Band bottom of a base-centred orthorhombic array of quantum dots with space group Cmcm

A particle in the infinite continuum has H = −∇²/(4π²) + V. The cell is spanned by perpendicular vectors of lengths 1, 0.8 and 1.25, with the extra translation (1/2, 1/2, 0). With centres in fractional coordinates, V = −0.4 in cubes of side 0.3 (parallel to the axes) centred at (0, 0.45, 3/4) and (0, 0.55, 1/4); and V = 0 elsewhere. Bound its least energy E₀.

Bounds are rounded outwards (lower ones down, upper ones up), and each term in a sum's upper bound is rounded up. Percentage widths come from the printed numbers.

The cubes fill f = 4×0.3³ ≈ 0.1080 of the cell. So ⟨V⟩ ≈ −0.043200, its variance is σ² ≈ 0.01541, and −0.4 ≤ E₀ ≤ −0.04320. Wave vectors are listed in the reciprocal basis, so exp(2πi G·r) is periodic for integers G = (h, j, l) with h + j even, and |G|² = h² + 1.5625j² + 0.64l². The ground state is periodic, and every wave but the constant has kinetic energy t = |G|² ≥ 0.64. Temple's bound is ⟨V⟩ − σ²/(0.64 − 0.4 − ⟨V⟩) ≥ −0.0977. Capping all those t at 0.64 lowers H to 0.64 + V minus 0.64 times the projector on the constant. So E is a lower bound if 0.64 + V − E is positive, with harmonic mean at least 0.64. At E = −0.08506 that mean is 1/(0.108/0.32506 + 0.892/0.72506) ≈ 0.640004.

The Fourier coefficients are V(G) = V f F S, where F is the product of sin x/x at x = π × side × each Cartesian component of G, and S is the mean of exp(−2πi G·r) over the centres. Let w sum |V(G)|² over a set of equivalent G, so that by Parseval the w total σ². Among the first shells, it vanishes for (0, 0, 1), (2, 0, 1) and (0, 0, 3). Off the constant, H ≥ t − 0.4, so by the Schur complement any E below 0.24 with Σ w/(t − 0.4 − E) ≤ ⟨V⟩ − E is a lower bound. Try E = −0.04745, with F and w calculated from unrounded values:

G | count | t | F | S | w | w/(t − 0.35255) ≤
(0, 0, 2) | 2 | 2.56 | 0.662 | −1 | 0.0016349 | 0.000741
(1, 1, 0) | 4 | 2.5625 | 0.673 | −0.951 | 0.0030597 | 0.001385
(1, 1, 1) | 8 | 3.2025 | 0.611 | 0.309 | 0.0005325 | 0.000187
(2, 0, 0) | 2 | 4 | 0.505 | 1 | 0.00095018 | 0.000261
(1, 1, 2) | 8 | 5.1225 | 0.446 | 0.951 | 0.0026805 | 0.000562

The remaining 0.0065522, or 43% of σ², has t ≥ 6.25 and adds at most 0.001112. The total, 0.004248, is under ⟨V⟩ − E ≥ 0.004249, so E₀ ≥ −0.04745, which beats −0.08506.

Now keep all waves below t = Λ, and write [g] for a function's matrix in them. Schur's bound subtracts ([V²] − [V]²)/(Λ − 0.4 − E) from [V]. Capping the kinetic energy at Λ replaces [V] by [1/(Λ + V − E)]⁻¹ − Λ + E, since a positive g is at least [1/g]⁻¹. Either way, E is a lower bound if t plus that matrix has no eigenvalue below E.

waves | Λ | Ritz (upper) | Schur | capped | width/(⟨V⟩ − E₀) | time
1 | 0.640 | −0.043 | −0.090 | −0.086 | 1294% | 3 ms
17 | 4 | −0.0452 | −0.0484 | −0.0482 | 90% | 4 ms
43 | 8.32 | −0.04634 | −0.04709 | −0.04707 | 22% | 7 ms
157 | 17.6 | −0.04644 | −0.04673 | −0.04672 | 8.4% | 34 ms
399 | 33.3 | −0.046511 | −0.046605 | −0.046605 | 2.8% | 0.2 s
979 | 61.6 | −0.046522 | −0.046565 | −0.046565 | 1.3% | 2.3 s

So −0.046565 ≤ E₀ ≤ −0.046522. The table's percentages take ⟨V⟩ − E₀ as 0.003322. From 157 waves on, the width falls about as Λ^−1.5. The Ritz state has kinetic energy 0.0036, and 13% of its weight in the cubes, which fill 11%.

Second-order perturbation theory has Σw/t ≈ 0.0006386 + 0.0011940 + 0.0001663 + 0.0002375 + 0.0005233, plus at most 0.001049. Its energy, in [−0.04701, −0.04595], isn't placed on either side of E₀ by these bounds.

At other strengths:

V scaled by | ⟨V⟩ | capped, one wave | E₀ from 399 waves
−1 | 0.04320 | 0.02730 | [0.040221, 0.040299]
0.25 | −0.01080 | −0.01252 | [−0.011003, −0.010996]
1 | −0.04320 | −0.08506 | [−0.046605, −0.046511]
4 | −0.17280 | −1.06395 | [−0.2406, −0.2385]